How low can the lattice energy of rigid-ion Mg₂TiO₄ be, over all crystal structures?

Ions are modelled as classical hard spheres with central point charges: Mg²⁺ of radius 0.7 Å, Ti⁴⁺ of radius 0.6 Å and O²⁻ of radius 1.4 Å. Two ions that don't overlap have the energy Z_i Z_j/r, with r in Å, so the unit is e²/(4πε₀ Å), about 14.4 eV. The radii only define a model, which needn't reproduce a real compound. Bound E₀, the infimum of the Ewald energy per formula unit over all periodic arrangements with the composition Mg₂TiO₄, at any density and with any cell.

Bounds are rounded outwards (lower ones down, upper ones up), and the separate crystals' energies up. Gaps come from the printed bounds, as does the final percentage saved, which is rounded up.

Onsager spreads each charge over its ion's surface. By Newton's theorem no pair energy changes, and the total with the self-energies Z²/(2R) is a nonnegative field energy. So E₀ ≥ −(8/0.7 + 16/0.6 + 16/1.4)/2 ≈ −(11.4286 + 26.6667 + 11.4286)/2 ≥ −24.77. Shells of like sign may overlap, since that only lowers their repulsion. So the cations' shells can grow by δ if the anions' shrink by δ. The best δ solves 8/(0.7 + δ)² + 16/(0.6 + δ)² = 16/(1.4 − δ)², and δ = 0.49 gives E₀ ≥ −(8/1.19 + 16/1.09 + 16/0.91)/2 ≈ −(6.7227 + 14.6789 + 17.5824)/2 ≥ −19.50.

The contact distances are Mg–Mg 1.4, Mg–Ti 1.3, Mg–O 2.1, Ti–Ti 1.2, Ti–O 2, O–O 2.8, and the radius ratios are 0.50 and 0.43. Each structure type (or its antitype) below has its free parameters tuned within a range and is shrunk until ions touch. Only the nearest shells are listed.
type | O around Mg | O around Ti | touching, to 0.5% | volume (Å³) | E, at most
spinel | 6 at 2.10, 2 at 3.64 | 4 at 2.00, 12 at 3.62 | Mg–O, Ti–O | 81.8 | −15.513
K₂NiF₄ (c/a = 2.86) | 1 at 2.10, 4 at 2.58 | 6 at 2.00–2.01, 16 at 4.48 | Mg–O, Ti–O | 92.1 | −15.301
The first is Fd-3m (origin choice 1) with a = 8.682, Ti at (0, 0, 0), Mg at (5/8, 5/8, 5/8), O at (0.383, 0.383, 0.383). Separate crystals, 2 MgO (rock salt type, −3.3286 each) + TiO₂ (rutile type, −9.5309), give −16.188, which is lower.
The spinel type lies 3.987 above the better smearing bound. No shells overlap in it, so all of that is field energy.

More generally, replace each pair energy by a smooth h_ij(r) that is no larger beyond contact. If the matrix of Fourier transforms ĥ_ij(k) is positive semidefinite, the sum of h over all pairs and self-pairs is a sum of squares over k, so E₀ ≥ −[2h_MgMg(0) + h_TiTi(0) + 4h_OO(0)]/2. A semidefinite program takes h_ij as a Gaussian-smoothed pair energy plus a polynomial in r² times a Gaussian, and interval arithmetic verifies it. Its dual is the relaxed optimum, a set of neighbour shells (uncertified, and counted only above 0.02 neighbours) that no crystal need have. Gaps are relative to the best lattice energy found.
method | O touching Mg | O touching Ti | h_MgMg(0), h_TiTi(0), h_OO(0) | lower bound | gap | seconds (per Gaussian width)
ionic radii | – | – | 5.714, 26.667, 2.857 | −24.77 | 53% | –
shifted radii | – | – | 3.361, 14.679, 4.396 | −19.50 | 20% | –
degree 3 | 4.62 | 9.89 | 2.698, 11.572, 4.366 | −17.22 | 6.4% | 1.5
degree 7 | 4.22 | 8.86 | 2.5654, 10.9886, 4.3636 | −16.787 | 3.7% | 2.4
degree 15 | 4.21 | 8.66 | 2.583, 11.058, 4.313 | −16.738 | 3.4% | 4.2
degree 23 | 4.21 | 8.66 | 2.583, 11.058, 4.312 | −16.736 | 3.4% | 6.7
So −16.736 ≤ E₀ ≤ −16.188.

nearest shells | relaxed optimum | spinel type
Mg around Mg | 11.1 at 3.38, 0.3 at 4.15 | 6 at 3.07, 12 at 5.32
Ti around Mg | 0.99 at 3.28, 4.01 at 5.39 | 6 at 3.60, 8 at 5.64
O around Mg | 4.21 at 2.10, 7.05 at 3.66 | 6 at 2.10, 2 at 3.64
Ti around Ti | 11.8 at 3.18, 1.29 at 3.91 | 4 at 3.76, 12 at 6.14
O around Ti | 8.66 at 2.00, 16.3 at 3.56 | 4 at 2.00, 12 at 3.62
O around O | 12.2 at 2.80, 10.6 at 4.19 | 3 at 2.87, 6 at 3.07
Without the hard cores between like charges, the bound falls to −17.41, and the optimum has O–O pairs at 2.41.

So forming Mg₂TiO₄ from the separate crystals above can save at most 3.4% of their lattice energy.